# Completing a square for each off-diagonal term: 2 electrons in 3 orbitals of the benzenium ion

The benzenium ion (C₆H₇⁺, SMILES C1=C[CH+]C=CC1, with its heavy atoms numbered from the left). Bond lengths in Å: C2–C3, C3–C4 1.40; C4–C5 1.37. We keep 2 electrons in 3 localized RHF/6-31G orbitals, and freeze the other 40. Filled in the mean field: 1 = π(C3–C4–C5). Empty: 2 = π*(C4–C5), 3 = π*(C2–C3–C4). Only the repulsion integrals that round to at least 30 millihartree in size are kept, and the mean field of the others is included in h.

H = Σ h_pq E_pq + ½ Σ (pq|rs) (E_pq E_rs − δ_qr E_ps), where E_pq = a†_p↑ a_q↑ + a†_p↓ a_q↓. It is defined by these rounded integrals, in units of 10 millihartree, with h_pq = h_qp and (pq|rs) = (qp|rs) = (rs|pq). Any others are zero.
h11 = −102, h22 = −68, h33 = −57, h12 = −3, h13 = −4, h23 = 4
(11|11) = 41, (11|22) = 41, (11|33) = 33, (22|22) = 49, (22|33) = 27, (33|33) = 49
(12|12) = 11, (13|13) = 6
(11|12) = 3, (11|13) = 4, (11|23) = 4, (22|12) = −5, (22|13) = 6, (33|12) = 6, (33|13) = −6
(12|23) = 4

Proved bounds are rounded outwards, the gaps between them come from the printed numbers, and a number after “at most” is rounded up. Means, estimates and other approximate numbers below are rounded one at a time, so a list of them can miss its exact total in the last digit, and one that shows as zero may just be small. The bounds and gains that are used to compare choices come from unrounded coefficients, so a proof with rounded ones can differ from them. Choices that are combined are tuned again together, so their gains do not simply add.

The aim is to bound the lowest energy E with one up and one down electron from below, by using the Cauchy–Schwarz inequality to trade every term that moves electrons for terms that only count them.

## A trial state

H is small enough to diagonalize numerically, so we use the ground state and its energy to choose a short trial state, allowing up to nine configurations and 30 determinants in all. For an upper bound, mix these configurations, where |↑↓0⟩ means a†_1↑ a†_2↓ acting on the vacuum, and so on:
φ1 = |200⟩
φ2 = |020⟩
φ3 = |002⟩
φ4 = |↑↓0⟩ − |↓↑0⟩
The determinant |200⟩ has the energy −2·102 + 41 = −163. By the Slater–Condon rules, the lower triangle of ⟨φi|H + 163|φj⟩ is
φ1: 0
φ2: 11, 76
φ3: 6, 0, 98
φ4: 0, −16, 0, 90
Take ψ = 50 φ1 − 7 φ2 − 3 φ3 − φ4. Then ⟨ψ|H + 163|ψ⟩ = −5028 and ⟨ψ|ψ⟩ = 2560, so E ≤ −163 − 5028/2560 ≤ −164.96.

## The terms to pay for

Write a1 = a_1↑ and b1 = a_1↓, x1 = a1†a1 and y1 = b1†b1 for their occupations, x1′ = 1 − x1, and so on. Let D be the part of H that is diagonal in these occupations. The ground state can be taken even or odd under reversing all spins. Then a term and its mirror image have the same mean, so we add their coefficients, and we average over each determinant and its mirror image. Measured from −163, D has the values
|200⟩ 0, |↑↓0⟩ 34, |↑0↓⟩ 37, |0↑↓⟩ 65, |020⟩ 76, |002⟩ 98

The amplitude of a single hop can depend on the other occupations. Wherever the hop can act, we can rewrite it by using x + x′ = 1 and the fixed numbers of electrons: the x add up to 1 and the y add up to 1. We choose the form whose pieces will be cheapest, which usually means factors that are rarely 1 in ψ:
a2†a1: −6 + 6 y1 − 10 y2 + 12 x3 + 12 y3 becomes −16 y2 + 6 y3
a3†a1: −8 + 8 y1 + 4 x2 + 12 y2 − 12 y3 becomes 4 y2 − 20 y3
a3†a2: 8 + 8 x1 + 8 y1 becomes 16 y1 + 8 y2 + 8 y3

The rest of H is then Σ t (X + X†), with these terms.

| term | X | t | 2t ⟨X⟩ in ψ |
| --- | --- | --- | --- |
| 1 | a1†b2†b1a2 | 11 | 0.01 |
| 2 | a1†b3†b2a2 | 8 | 0.00 |
| 3 | a1†b3†b1a3 | 6 | 0.00 |
| 4 | a2†b2†b1a1 | 11 | −3.01 |
| 5 | a2†b3†b2a1 | 8 | 0.00 |
| 6 | a3†b3†b1a1 | 6 | −0.70 |
| 7 | y2a2†a1 | −16 | −0.09 |
| 8 | y3a2†a1 | 6 | 0.00 |
| 9 | y2a3†a1 | 4 | 0.00 |
| 10 | y3a3†a1 | −20 | 0.00 |
| 11 | y1a3†a2 | 16 | 0.00 |
| 12 | y2a3†a2 | 8 | 0.00 |
| 13 | y3a3†a2 | 8 | 0.00 |

## Choosing how to factor each term

If X = ±A†B, and α and β are positive with αβ ≥ t², then
α A†A + β B†B + t (X + X†) = (αA ± tB)†(αA ± tB)/α + (β − t²/α) B†B ≥ 0.
So the term can be traded for −α A†A − β B†B, which is diagonal. In a state where these two have the means p and q, the best ratio is α/β = q/p, and the trade costs 2|t| √(pq). We want the factoring with the smallest pq, among those with at most two fermion operators in each factor. To estimate p and q, use ψ, adding 0.001 to the probability of every determinant, without normalizing again, so that none is free.

Term 1, a1†b2†b1a2:
(b2a1)†(b1a2): ⟨x1y2⟩ ≈ 0.0014 and ⟨x2y1⟩ ≈ 0.0014, which costs about 0.03
−(b1†a1)†(b2†a2): ⟨x1y1′⟩ ≈ 0.0024 and ⟨x2y2′⟩ ≈ 0.0024, which costs about 0.05
(a2†a1)†(b2†b1): ⟨x1x2′⟩ ≈ 0.980 and ⟨y1y2′⟩ ≈ 0.980, which costs about 21.56
(b1†b2)†(a1†a2): ⟨y1′y2⟩ ≈ 0.0225 and ⟨x1′x2⟩ ≈ 0.0225, which costs about 0.50
−(a2†b2)†(a1†b1): ⟨x2′y2⟩ ≈ 0.0024 and ⟨x1′y1⟩ ≈ 0.0024, which costs about 0.05
(a2†b1†)†(a1†b2†): ⟨x2′y1′⟩ ≈ 0.0079 and ⟨x1′y2′⟩ ≈ 0.0079, which costs about 0.17
Take (b2a1)†(b1a2).

Term 4, a2†b2†b1a1:
(b2a2)†(b1a1): ⟨x2y2⟩ ≈ 0.02014 and ⟨x1y1⟩ ≈ 0.97756, which costs about 3.09
−(b1†a2)†(b2†a1): ⟨x2y1′⟩ ≈ 0.0211 and ⟨x1y2′⟩ ≈ 0.9786, which costs about 3.16
(a1†a2)†(b2†b1): ⟨x1′x2⟩ ≈ 0.0225 and ⟨y1y2′⟩ ≈ 0.9800, which costs about 3.27
(b1†b2)†(a2†a1): ⟨y1′y2⟩ ≈ 0.0225 and ⟨x1x2′⟩ ≈ 0.9800, which costs about 3.27
−(a1†b2)†(a2†b1): ⟨x1′y2⟩ ≈ 0.0211 and ⟨x2′y1⟩ ≈ 0.9786, which costs about 3.16
(a1†b1†)†(a2†b2†): ⟨x1′y1′⟩ ≈ 0.02666 and ⟨x2′y2′⟩ ≈ 0.98408, which costs about 3.56
Take (b2a2)†(b1a1).

Term 6, a3†b3†b1a1:
(b3a3)†(b1a1): ⟨x3y3⟩ ≈ 0.0045 and ⟨x1y1⟩ ≈ 0.9776, which costs about 0.80
−(b1†a3)†(b3†a1): ⟨x3y1′⟩ ≈ 0.0055 and ⟨x1y3′⟩ ≈ 0.9790, which costs about 0.88
(a1†a3)†(b3†b1): ⟨x1′x3⟩ ≈ 0.0065 and ⟨y1y3′⟩ ≈ 0.9800, which costs about 0.96
(b1†b3)†(a3†a1): ⟨y1′y3⟩ ≈ 0.0065 and ⟨x1x3′⟩ ≈ 0.9800, which costs about 0.96
−(a1†b3)†(a3†b1): ⟨x1′y3⟩ ≈ 0.0055 and ⟨x3′y1⟩ ≈ 0.9790, which costs about 0.88
(a1†b1†)†(a3†b3†): ⟨x1′y1′⟩ ≈ 0.0267 and ⟨x3′y3′⟩ ≈ 1.0005, which costs about 1.96
Take (b3a3)†(b1a1).

Term 7, y2a2†a1:
(b2a2)†(b2a1): ⟨x2y2⟩ ≈ 0.0201 and ⟨x1y2⟩ ≈ 0.0014, which costs about 0.17
−(a1†b2)†(a2†b2): ⟨x1′y2⟩ ≈ 0.0211 and ⟨x2′y2⟩ ≈ 0.0024, which costs about 0.23
(y2)†(a2†a1): ⟨y2⟩ ≈ 0.0225 and ⟨x1x2′⟩ ≈ 0.9800, which costs about 4.75
(a1†a2)†(y2): ⟨x1′x2⟩ ≈ 0.0225 and ⟨y2⟩ ≈ 0.0225, which costs about 0.72
Take (b2a2)†(b2a1).

Term 11, y1a3†a2:
(b1a3)†(b1a2): ⟨x3y1⟩ ≈ 0.0010 and ⟨x2y1⟩ ≈ 0.0014, which costs about 0.04
−(a2†b1)†(a3†b1): ⟨x2′y1⟩ ≈ 0.9786 and ⟨x3′y1⟩ ≈ 0.9790, which costs about 31.32
(y1)†(a3†a2): ⟨y1⟩ ≈ 0.9800 and ⟨x2x3′⟩ ≈ 0.0225, which costs about 4.75
(a2†a3)†(y1): ⟨x2′x3⟩ ≈ 0.00652 and ⟨y1⟩ ≈ 0.97995, which costs about 2.56
Take (b1a3)†(b1a2).

## Balancing the squares

Factor the other terms by the same rule. The bound will be the lowest value of what is left of D, so no determinant may be lowered too far. Each proof is tuned with a small margin for rounding and a slight preference for small α and β, which can lower its bound a little. With the ratios that suit ψ, |↑0↓⟩ would be left at about −20.6. Shifting the ratios numerically, to make the lowest value as high as possible, gives these.

| term | t | X | α A†A | β B†B | slack in ψ |
| --- | --- | --- | --- | --- | --- |
| 1 | 11 | (b2a1)†(b1a2) | 11 x1y2 | 11 x2y1 | 0.02 |
| 2 | 8 | (b3a1)†(b2a2) | 20.8 x1y3 | 3.08 x2y2 | 0.06 |
| 3 | 6 | (b3a1)†(b1a3) | 6 x1y3 | 6 x3y1 | 0.00 |
| 4 | 11 | (b2a2)†(b1a1) | 66.2 x2y2 | 1.83 x1y1 | 0.05 |
| 5 | 8 | (b3a2)†(b2a1) | 25.9 x2y3 | 2.48 x1y2 | 0.00 |
| 6 | 6 | (b3a3)†(b1a1) | 80 x3y3 | 0.45 x1y1 | 0.02 |
| 7 | −16 | (b2a2)†(b2a1) | 7.6 x2y2 | 33.7 x1y2 | 0.07 |
| 8 | 6 | (b3a2)†(b3a1) | 15.7 x2y3 | 2.3 x1y3 | 0.00 |
| 9 | 4 | (b2a3)†(b2a1) | 12.9 x3y2 | 1.25 x1y2 | 0.00 |
| 10 | −20 | (b3a3)†(b3a1) | 17.1 x3y3 | 23.4 x1y3 | 0.06 |
| 11 | 16 | (b1a3)†(b1a2) | 19.7 x3y1 | 13 x2y1 | 0.01 |
| 12 | 8 | (b2a3)†(b2a2) | 54.7 x3y2 | 1.18 x2y2 | 0.02 |
| 13 | 8 | (b3a3)†(b3a2) | 2.61 x3y3 | 24.6 x2y3 | 0.01 |

What is left of D is
|200⟩ −2.28, |↑↓0⟩ −2.215, |↑0↓⟩ −2.1, |0↑↓⟩ −1.9, |020⟩ −2.06, |002⟩ −1.71
Its lowest value gives E ≥ −163 − 2.28 = −165.28. That is at most 0.32 below the upper bound. The slacks in the table account for 0.32, and determinants that are left above the lowest for 0.01. Rounding accounts for the remaining −0.01.

## Looking for better squares

No ratios can do much better with these squares, because they can't rule out a mixture of determinants with about these probabilities, each including its mirror image, in which the terms lower the energy by as much as the squares allow:
|200⟩ 0.949, |↑↓0⟩ 0.012, |↑0↓⟩ 0.0076, |0↑↓⟩ 0.0011, |020⟩ 0.026, |002⟩ 0.0052
These are rounded, and any under 0.000001 are left out, so they may not add up to exactly 1.

A new square can help only if it rules that mixture out.
- Another factoring can help only if its pq is smaller for the mixture.
- Putting 1 = a†a + aa† between A† and B, for any spin orbital, gives factors with one more fermion operator, which lower fewer determinants.
- A square of two products lets its term lower the energy, whatever its sign in ψ. If the term doesn't really lower the energy, add a third product that cancels the other two on ψ. Its cross terms change other terms' coefficients.

For each term, we scan all the other factorings, and all the ways to insert 1 just once in its present factoring, to find which cost least for the mixture. We also scan the terms' factors for a third product that cancels well. The candidates are the most promising few of each kind, judged by their costs and by the terms' signs in ψ.

With the best unrounded ratios, the squares so far give about −165.27. Here are the candidates that the scan picks, with costs from the unrounded probabilities, and each with the rise from that when all the ratios are balanced again (computed, not proved).
1. Square b2a1 + b1a2 − 0.29 b2a2 for term 1. That term's full cost for the mixture is 0.13, and it contributes 0.01 in ψ. Rise: 0.11.
2. Square b3a2 + b2a1 − b1a2 for term 5. That term's full cost for the mixture is 0.03, and it contributes 0.00 in ψ. Rise: 0.00.
3. Factor some of term 7 as −(a1†b2)†(a2†b2). Its cost for the mixture goes from 0.39 to 0.41. Rise: 0.00.
4. Factor some of term 10 as −(a1†b3)†(a3†b3). Its cost for the mixture goes from 0.18 to 0.20. Rise: 0.00.
5. Square b1a3 + b1a2 − 0.14 b2a2 for term 11. That term's full cost for the mixture is 0.15, and it contributes 0.00 in ψ. Rise: 0.00.
We add them in turn, largest rise first, and keep up to four that each gain more than 0.03 plus 6% of the gap to the upper bound, both alone and on top of those already kept. If together they close less than 15% of that gap, we keep none.
Take candidate 1, for a bound of about −165.16.

We scan again, and try five candidates, but none raises the bound by as much as 0.01 (computed, not proved).

## The improved proof

With |A|² = A†A, subtract
11|b2a1 + b1a2 − 0.29 b2a2|², which takes 11 x1y2 + 11 x2y1 + 0.9251 x2y2 from D
That leaves t = 0 for term 1 and t = −9.62 for term 7.

| term | t | X | α A†A | β B†B | slack in ψ |
| --- | --- | --- | --- | --- | --- |
| 2 | 8 | (b3a1)†(b2a2) | 22.5 x1y3 | 2.85 x2y2 | 0.05 |
| 3 | 6 | (b3a1)†(b1a3) | 6 x1y3 | 6 x3y1 | 0.00 |
| 4 | 11 | (b2a2)†(b1a1) | 69.8 x2y2 | 1.74 x1y1 | 0.03 |
| 5 | 8 | (b3a2)†(b2a1) | 20.2 x2y3 | 3.17 x1y2 | 0.00 |
| 6 | 6 | (b3a3)†(b1a1) | 82 x3y3 | 0.44 x1y1 | 0.01 |
| 7 | −9.62 | (b2a2)†(b2a1) | 3.25 x2y2 | 28.5 x1y2 | 0.02 |
| 8 | 6 | (b3a2)†(b3a1) | 15.9 x2y3 | 2.27 x1y3 | 0.00 |
| 9 | 4 | (b2a3)†(b2a1) | 10.1 x3y2 | 1.59 x1y2 | 0.00 |
| 10 | −20 | (b3a3)†(b3a1) | 15.33 x3y3 | 26.1 x1y3 | 0.05 |
| 11 | 16 | (b1a3)†(b1a2) | 15.24 x3y1 | 16.8 x2y1 | 0.01 |
| 12 | 8 | (b2a3)†(b2a2) | 59.9 x3y2 | 1.07 x2y2 | 0.02 |
| 13 | 8 | (b3a3)†(b3a2) | 2.32 x3y3 | 27.7 x2y3 | 0.01 |

What is left of D is
|200⟩ −2.18, |↑↓0⟩ −2.03, |↑0↓⟩ −2.055, |0↑↓⟩ −1.9, |020⟩ −1.8951, |002⟩ −1.65
Its lowest value gives E ≥ −163 − 2.18 = −165.18. That is at most 0.22 below the upper bound. The slacks in the table account for 0.20, the squares of three products for 0.00, and determinants that are left above the lowest for 0.01. Rounding accounts for the remaining 0.01.

## Result

So −165.18 ≤ E ≤ −164.96 is proved for this Hamiltonian. The window is 0.22 wide (about 2.2 millihartree), against the 1.96 by which the upper bound lies below the lowest determinant. Diagonalizing in floating point gives E ≈ −165.00, which isn't part of the proof.

# The same method for one C–S σ bond and two lone pairs of methanethiol with its H3–C–S–H6 dihedral at 30°

Methanethiol (CH₄S, SMILES CS), turned about its C–S bond so that the dihedral H3–C–S–H6 is 30° (from 61°). Bond lengths in Å: C–S 1.82. We keep 6 electrons in 4 localized RHF/6-31G* orbitals, and freeze the other 20. Filled in the mean field: 1 = σ(C–S), 2 = sp(S), 3 = p(S). Empty: 4 = σ*(C–S). Only the repulsion integrals that round to at least 40 millihartree in size are kept, and the mean field of the others is included in h.

H = Σ h_pq E_pq + ½ Σ (pq|rs) (E_pq E_rs − δ_qr E_ps), where E_pq = a†_p↑ a_q↑ + a†_p↓ a_q↓. It is defined by these rounded integrals, in units of 10 millihartree, with h_pq = h_qp and (pq|rs) = (qp|rs) = (rs|pq). Any others are zero.
h11 = −280, h22 = −279, h33 = −243, h44 = −200, h12 = −20, h14 = 33, h24 = 12
(11|11) = 61, (11|22) = 36, (11|33) = 39, (11|44) = 52, (22|22) = 58, (22|33) = 45, (22|44) = 37, (33|33) = 46, (33|44) = 37, (44|44) = 50
(14|14) = 13, (23|23) = 8, (24|24) = 4
(11|12) = 4, (11|24) = −6, (22|14) = −9, (33|14) = −7, (44|14) = 4, (44|24) = −4

The aim is to bound the lowest energy E with three up and three down electrons from below, by using the Cauchy–Schwarz inequality to trade every term that moves electrons for terms that only count them.

## A trial state

H is small enough to diagonalize numerically, so we use the ground state and its energy to choose a short trial state, allowing up to nine configurations and 30 determinants in all. For an upper bound, mix these configurations, where |↑↓22⟩ means a†_1↑ a†_2↓ a†_3↑ a†_3↓ a†_4↑ a†_4↓ acting on the vacuum, and so on:
φ1 = |2220⟩
φ2 = |0222⟩
φ3 = |2022⟩
φ4 = |↑↓22⟩ − |↓↑22⟩
The determinant |2220⟩ has the energy −2·280 − 2·279 − 2·243 + 61 + 58 + 46 + 4·36 + 4·39 + 4·45 − 2·8 = −975. By the Slater–Condon rules, the lower triangle of ⟨φi|H + 975|φj⟩ is
φ1: 0
φ2: 13, 137
φ3: 4, 0, 172
φ4: 0, −40, −32, 262
Take ψ = 50 φ1 − 5 φ2 − φ3 − φ4. Then ⟨ψ|H + 975|ψ⟩ = −3505 and ⟨ψ|ψ⟩ = 2528, so E ≤ −975 − 3505/2528 ≤ −976.38.

## The terms to pay for

The ground state can be taken even or odd under reversing all spins. Then a term and its mirror image have the same mean, so we add their coefficients, and we average over each determinant and its mirror image. Measured from −975, D has the values
|2220⟩ 0, |22↑↓⟩ 35, |↑22↓⟩ 65, |2↑2↓⟩ 69, |2202⟩ 92, |↑2↓2⟩ 100, |2↑↓2⟩ 125, |↑↓22⟩ 131, |0222⟩ 137, |2022⟩ 172

The amplitude of a single hop can depend on the other occupations. Wherever the hop can act, we can rewrite it by using x + x′ = 1 and the fixed numbers of electrons: the x′ add up to 1 and the y′ add up to 1. We choose the form whose pieces will be cheapest, which usually means factors that are rarely 1 in ψ:
a2†a1: −40 + 8 y1 becomes −40 y1′ − 32 y1
a4†a1: 66 − 18 x2 − 18 y2 − 14 x3 − 14 y3 + 8 y4 becomes 10 y1′ + 28 y2′ + 24 y3′ + 2 y4′
a4†a2: 24 − 12 x1 − 12 y1 − 8 y4 becomes 4 y1′ − 8 y2′ − 8 y3′

The rest of H is then Σ t (X + X†), with these terms.

| term | X | t | 2t ⟨X⟩ in ψ |
| --- | --- | --- | --- |
| 1 | a1†b4†b1a4 | 13 | 0.00 |
| 2 | a2†b3†b2a3 | 8 | 0.00 |
| 3 | a2†b4†b2a4 | 4 | 0.00 |
| 4 | a3†b3†b2a2 | 8 | 0.00 |
| 5 | a4†b4†b1a1 | 13 | −2.57 |
| 6 | a4†b4†b2a2 | 4 | −0.16 |
| 7 | y1a2†a1 | −32 | −0.03 |
| 8 | y1′a2†a1 | −40 | −0.16 |
| 9 | y1′a4†a1 | 10 | 0.00 |
| 10 | y2′a4†a1 | 28 | 0.00 |
| 11 | y3′a4†a1 | 24 | 0.00 |
| 12 | y4′a4†a1 | 2 | 0.00 |
| 13 | y1′a4†a2 | 4 | 0.00 |
| 14 | y2′a4†a2 | −8 | 0.00 |
| 15 | y3′a4†a2 | −8 | 0.00 |

## Choosing how to factor each term

Term 5, a4†b4†b1a1:
(b4a4)†(b1a1): ⟨x4y4⟩ ≈ 0.0201 and ⟨x1y1⟩ ≈ 0.9983, which costs about 3.68
−(b1†a4)†(b4†a1): ⟨x4y1′⟩ ≈ 0.01328 and ⟨x1y4′⟩ ≈ 0.99192, which costs about 2.98
(a1†a4)†(b4†b1): ⟨x1′x4⟩ ≈ 0.0143 and ⟨y1y4′⟩ ≈ 0.9929, which costs about 3.10
(b1†b4)†(a4†a1): ⟨y1′y4⟩ ≈ 0.0143 and ⟨x1x4′⟩ ≈ 0.9929, which costs about 3.10
−(a1†b4)†(a4†b1): ⟨x1′y4⟩ ≈ 0.01328 and ⟨x4′y1⟩ ≈ 0.99192, which costs about 2.98
(a1†b1†)†(a4†b4†): ⟨x1′y1′⟩ ≈ 0.0109 and ⟨x4′y4′⟩ ≈ 0.9899, which costs about 2.70
Take (a1†b1†)†(a4†b4†).

Term 6, a4†b4†b2a2:
(b4a4)†(b2a2): ⟨x4y4⟩ ≈ 0.020 and ⟨x2y2⟩ ≈ 1.008, which costs about 1.14
−(b2†a4)†(b4†a2): ⟨x4y2′⟩ ≈ 0.0038 and ⟨x2y4′⟩ ≈ 0.9919, which costs about 0.49
(a2†a4)†(b4†b2): ⟨x2′x4⟩ ≈ 0.0048 and ⟨y2y4′⟩ ≈ 0.9929, which costs about 0.55
(b2†b4)†(a4†a2): ⟨y2′y4⟩ ≈ 0.0048 and ⟨x2x4′⟩ ≈ 0.9929, which costs about 0.55
−(a2†b4)†(a4†b2): ⟨x2′y4⟩ ≈ 0.0038 and ⟨x4′y2⟩ ≈ 0.9919, which costs about 0.49
(a2†b2†)†(a4†b4†): ⟨x2′y2′⟩ ≈ 0.0014 and ⟨x4′y4′⟩ ≈ 0.9899, which costs about 0.30
Take (a2†b2†)†(a4†b4†).

Term 8, y1′a2†a1:
(b1†a2)†(b1†a1): ⟨x2y1′⟩ ≈ 0.0129 and ⟨x1y1′⟩ ≈ 0.0034, which costs about 0.53
−(a1†b1†)†(a2†b1†): ⟨x1′y1′⟩ ≈ 0.0109 and ⟨x2′y1′⟩ ≈ 0.0014, which costs about 0.31
(y1′)†(a2†a1): ⟨y1′⟩ ≈ 0.0143 and ⟨x1x2′⟩ ≈ 0.0048, which costs about 0.66
(a1†a2)†(y1′): ⟨x1′x2⟩ ≈ 0.0143 and ⟨y1′⟩ ≈ 0.0143, which costs about 1.14
Take −(a1†b1†)†(a2†b1†).

Term 10, y2′a4†a1:
(b2†a4)†(b2†a1): ⟨x4y2′⟩ ≈ 0.0038 and ⟨x1y2′⟩ ≈ 0.0034, which costs about 0.20
−(a1†b2†)†(a4†b2†): ⟨x1′y2′⟩ ≈ 0.0014 and ⟨x4′y2′⟩ ≈ 0.0010, which costs about 0.07
(y2′)†(a4†a1): ⟨y2′⟩ ≈ 0.00479 and ⟨x1x4′⟩ ≈ 0.99292, which costs about 3.86
(a1†a4)†(y2′): ⟨x1′x4⟩ ≈ 0.0143 and ⟨y2′⟩ ≈ 0.0048, which costs about 0.46
Take −(a1†b2†)†(a4†b2†).

## Balancing the squares

Factor the other terms by the same rule. With the ratios that suit ψ, |↑22↓⟩ would be left at about −14.3. Shifting the ratios numerically, to make the lowest value as high as possible, gives these.

| term | t | X | α A†A | β B†B | slack in ψ |
| --- | --- | --- | --- | --- | --- |
| 1 | 13 | (a4†b1†)†(a1†b4†) | 13 x4′y1′ | 13 x1′y4′ | 0.00 |
| 2 | 8 | (a3†b2†)†(a2†b3†) | 8 x3′y2′ | 8 x2′y3′ | 0.00 |
| 3 | 4 | (a4†b2†)†(a2†b4†) | 4 x4′y2′ | 4 x2′y4′ | 0.00 |
| 4 | 8 | (a2†b2†)†(a3†b3†) | 2.55 x2′y2′ | 25.1 x3′y3′ | 0.00 |
| 5 | 13 | (a1†b1†)†(a4†b4†) | 127 x1′y1′ | 1.34 x4′y4′ | 0.01 |
| 6 | 4 | (a2†b2†)†(a4†b4†) | 126 x2′y2′ | 0.13 x4′y4′ | 0.02 |
| 7 | −32 | −(a1†b1)†(a2†b1) | 24.74 x1′y1 | 41.4 x2′y1 | 0.00 |
| 8 | −40 | −(a1†b1†)†(a2†b1†) | 7.41 x1′y1′ | 216 x2′y1′ | 0.00 |
| 9 | 10 | −(a1†b1†)†(a4†b1†) | 3.71 x1′y1′ | 27 x4′y1′ | 0.04 |
| 10 | 28 | −(a1†b2†)†(a4†b2†) | 14.94 x1′y2′ | 52.5 x4′y2′ | 0.01 |
| 11 | 24 | −(a1†b3†)†(a4†b3†) | 24 x1′y3′ | 24 x4′y3′ | 0.00 |
| 12 | 2 | −(a1†b4†)†(a4†b4†) | 52 x1′y4′ | 0.08 x4′y4′ | 0.08 |
| 13 | 4 | −(a2†b1†)†(a4†b1†) | 8 x2′y1′ | 2 x4′y1′ | 0.00 |
| 14 | −8 | −(a2†b2†)†(a4†b2†) | 2.55 x2′y2′ | 25.1 x4′y2′ | 0.00 |
| 15 | −8 | −(a2†b3†)†(a4†b3†) | 8 x2′y3′ | 8 x4′y3′ | 0.00 |

What is left of D is
|2220⟩ −1.55, |22↑↓⟩ 19, |↑22↓⟩ −0.87, |2↑2↓⟩ 5.5, |2202⟩ 66.9, |↑2↓2⟩ 75.63, |2↑↓2⟩ 92.3, |↑↓22⟩ −0.84, |0222⟩ −1.12, |2022⟩ −0.5
Its lowest value gives E ≥ −975 − 1.55 = −976.55. That is at most 0.17 below the upper bound. The slacks in the table account for 0.16, and determinants that are left above the lowest for 0.01.

## Looking for better squares

No ratios can do much better with these squares, because they can't rule out a mixture of determinants with about these probabilities, each including its mirror image, in which the terms lower the energy by as much as the squares allow:
|2220⟩ 0.985, |↑22↓⟩ 0.0028, |2↑2↓⟩ 0.00014, |2202⟩ 0.0000069, |↑↓22⟩ 0.00068, |0222⟩ 0.010, |2022⟩ 0.00095
These are rounded, and any under 0.000001 are left out, so they may not add up to exactly 1.

With the best unrounded ratios, the squares so far give about −976.52. Here are the candidates that the scan picks, with costs from the unrounded probabilities, and each with the rise from that when all the ratios are balanced again (computed, not proved).
1. Factor some of term 2 as −(b2†a2)†(b3†a3). Its cost for the mixture goes from 0.00 to 0.00. Rise: 0.00.
2. Insert y2 + y2′ in term 7, for −(a1†b2b1)†(a2†b2b1) − (a1†b2†b1)†(a2†b2†b1). Its cost for the mixture goes from 0.08 to 0.06. Rise: 0.01.
3. Square a1†b1† − a4†b1† + 0.1 a4†b4† for term 9. That term's full cost for the mixture is 0.08, and it contributes 0.00 in ψ. Rise: 0.10.
4. Square a2†b1† − a4†b1† + 0.2 a1†b1† for term 13. That term's full cost for the mixture is 0.01, and it contributes 0.00 in ψ. Rise: 0.00.
5. Factor some of term 15 as (b3†a4)†(b3†a2). Its cost for the mixture goes from 0.00 to 0.00. Rise: 0.00.
Take candidate 3, for a bound of about −976.42.

We scan again, and try four candidates, but none raises the bound by as much as 0.01 (computed, not proved).

## The improved proof

With |A|² = A†A, subtract
10|a1†b1† − a4†b1† + 0.1 a4†b4†|², which takes 10 x1′y1′ + 10 x4′y1′ + 0.1 x4′y4′ from D
That leaves t = 12 for term 5, t = 0 for term 9 and t = 1 for term 12.

| term | t | X | α A†A | β B†B | slack in ψ |
| --- | --- | --- | --- | --- | --- |
| 1 | 13 | (a4†b1†)†(a1†b4†) | 13 x4′y1′ | 13 x1′y4′ | 0.00 |
| 2 | 8 | (a3†b2†)†(a2†b3†) | 8 x3′y2′ | 8 x2′y3′ | 0.00 |
| 3 | 4 | (a4†b2†)†(a2†b4†) | 4 x4′y2′ | 4 x2′y4′ | 0.00 |
| 4 | 8 | (a2†b2†)†(a3†b3†) | 2.82 x2′y2′ | 22.7 x3′y3′ | 0.00 |
| 5 | 12 | (a1†b1†)†(a4†b4†) | 120 x1′y1′ | 1.2 x4′y4′ | 0.00 |
| 6 | 4 | (a2†b2†)†(a4†b4†) | 139 x2′y2′ | 0.12 x4′y4′ | 0.02 |
| 7 | −32 | −(a1†b1)†(a2†b1) | 37.4 x1′y1 | 27.38 x2′y1 | 0.00 |
| 8 | −40 | −(a1†b1†)†(a2†b1†) | 7.7 x1′y1′ | 208 x2′y1′ | 0.00 |
| 10 | 28 | −(a1†b2†)†(a4†b2†) | 14.71 x1′y2′ | 53.3 x4′y2′ | 0.01 |
| 11 | 24 | −(a1†b3†)†(a4†b3†) | 24 x1′y3′ | 24 x4′y3′ | 0.00 |
| 12 | 1 | −(a1†b4†)†(a4†b4†) | 54 x1′y4′ | 0.02 x4′y4′ | 0.02 |
| 13 | 4 | −(a2†b1†)†(a4†b1†) | 3.81 x2′y1′ | 4.2 x4′y1′ | 0.00 |
| 14 | −8 | −(a2†b2†)†(a4†b2†) | 2.82 x2′y2′ | 22.7 x4′y2′ | 0.00 |
| 15 | −8 | −(a2†b3†)†(a4†b3†) | 8 x2′y3′ | 8 x4′y3′ | 0.00 |

What is left of D is
|2220⟩ −1.44, |22↑↓⟩ 19, |↑22↓⟩ −0.8, |2↑2↓⟩ 13.31, |2202⟩ 69.3, |↑2↓2⟩ 69.3, |2↑↓2⟩ 99.31, |↑↓22⟩ −0.96, |0222⟩ −0.7, |2022⟩ −0.02
Its lowest value gives E ≥ −975 − 1.44 = −976.44. That is at most 0.06 below the upper bound. The slacks in the table account for 0.05, the squares of three products for 0.00, and determinants that are left above the lowest for 0.01.

## Result

So −976.44 ≤ E ≤ −976.38 is proved for this Hamiltonian. The window is 0.06 wide (about 0.60 millihartree), against the 1.38 by which the upper bound lies below the lowest determinant. Diagonalizing in floating point gives E ≈ −976.40, which isn't part of the proof.